Bottom of the lowest band, from local energies, in a face-centred cubic lattice with space group F4̄3c

A particle in the infinite continuum has H = −∇² + V, where

V = 10 C₁ − 2.5 C₂
C₁ = sin 2x sin 2y sin 2z
C₂ = cos 5x cos 3y cos z − cos 5x cos y cos 3z + cyclic

Lengths are in units of a/2π and energies of (2πħ/a)²/2m, for a cube of side a. Reciprocal vectors G = (h, j, l) have integer entries that are all even or all odd, and |G|² = h² + j² + l². Bound the least energy E₀, which is measured from V's mean. “+ cyclic” adds the two images, under x → y → z → x, of all the terms before it in its sum.

Bounds and percentage ranges are rounded outwards (lower limits down, upper ones up). Percentages come from the printed numbers.

Term by term V ≥ −(10×1 + 2.5×6) = −25, and subdividing the cell proves V ≥ v = −10.1. To improve on E₀ ≥ −10.1, write H = (∇ + ∇S)†·(∇ + ∇S) + ε, with S real and periodic. Here ε = V + ∇²S − |∇S|² is the local energy of exp(−S). The first term is nonnegative and annihilates exp(−S), so min ε ≤ E₀ ≤ max ε (Barta).

Build S from C₁. Each symmetrized wave C below has −∇²C = tC, so its coefficient in ∇Cᵢ·∇Cⱼ is that in CᵢCⱼ times (tᵢ + tⱼ − t)/2.

wave | t | size at most
C₁ | 12 | 1
C₂ | 35 | 6
C₃ = cos 4x + cos 4y + cos 4z | 16 | 3
C₄ = cos(4x + 4y) + cos(4x − 4y) + cyclic | 32 | 6
C₅ = cos 4x cos 4y cos 4z | 48 | 1

C₁² = 1/8 − (1/8) C₃ + (1/16) C₄ − (1/8) C₅, so |∇C₁|² = 3/2 − (1/2) C₃ − (1/4) C₄ + (3/2) C₅

For S = s₁C₁, ε has mean −1.5 s₁², and its terms include C₁ times 10 − 12 s₁ and C₂ times −2.5.

The coefficient 5/6 would make ∇²S cancel those terms of V. Tuned for a term-by-term estimate, S = 0.83 C₁ gives
ε = −1.03335 + 0.04 C₁ − 2.5 C₂ + 0.34445 C₃ + 0.172225 C₄ − 1.03335 C₅.
The waves add up to at most 18.141 in size, so E₀ ≥ −19.18, which is no better than v.

Tuned for the true minimum, S = 0.44 C₁ gives
ε = −0.2904 + 4.72 C₁ − 2.5 C₂ + 0.0968 C₃ + 0.0484 C₄ − 0.2904 C₅.
Subdivision proves −8.17 ≤ ε ≤ 7.4 everywhere.

Since min ε is concave in S, it can be maximized numerically, and then proved by subdivision. The listed waves join S in order of their terms' sizes in the last ε above. The shortfall is measured from the upper end of −1.197 ≤ E₀ ≤ −1.196, which Ritz's method and a Schur complement give in 444 fully symmetric functions (the ground state is positive, so it has that symmetry).

waves in S | rounded coefficient of C₁ | E₀ ≥ | relative shortfall | time
C₁ | 0.43 | −8.17 | 583% | 0.2 s
+ C₂, C₃ | 0.65 | −2.35 | 96% | 0.7 s
+ C₄, C₅ | 0.75 | −2.05 | 71% | 0.7 s
+ 5 more from the previous row's ε | 0.80 | −1.77 | 48% | 1.1 s

Add one wave to C₁ and optimize again. C₂ with a rounded coefficient of −0.059 gives E₀ ≥ −2.66 (removing 79% of the shortfall) and C₄ with 0.029 gives −6.98 (17%). C₃ and C₅ each remove little or nothing.

Second-order perturbation theory gives −10²×(1/8)/12 − 2.5²×(3/4)/35 ≈ −1.1756, which is provably too high, by 1.7% to 1.8% of |E₀|.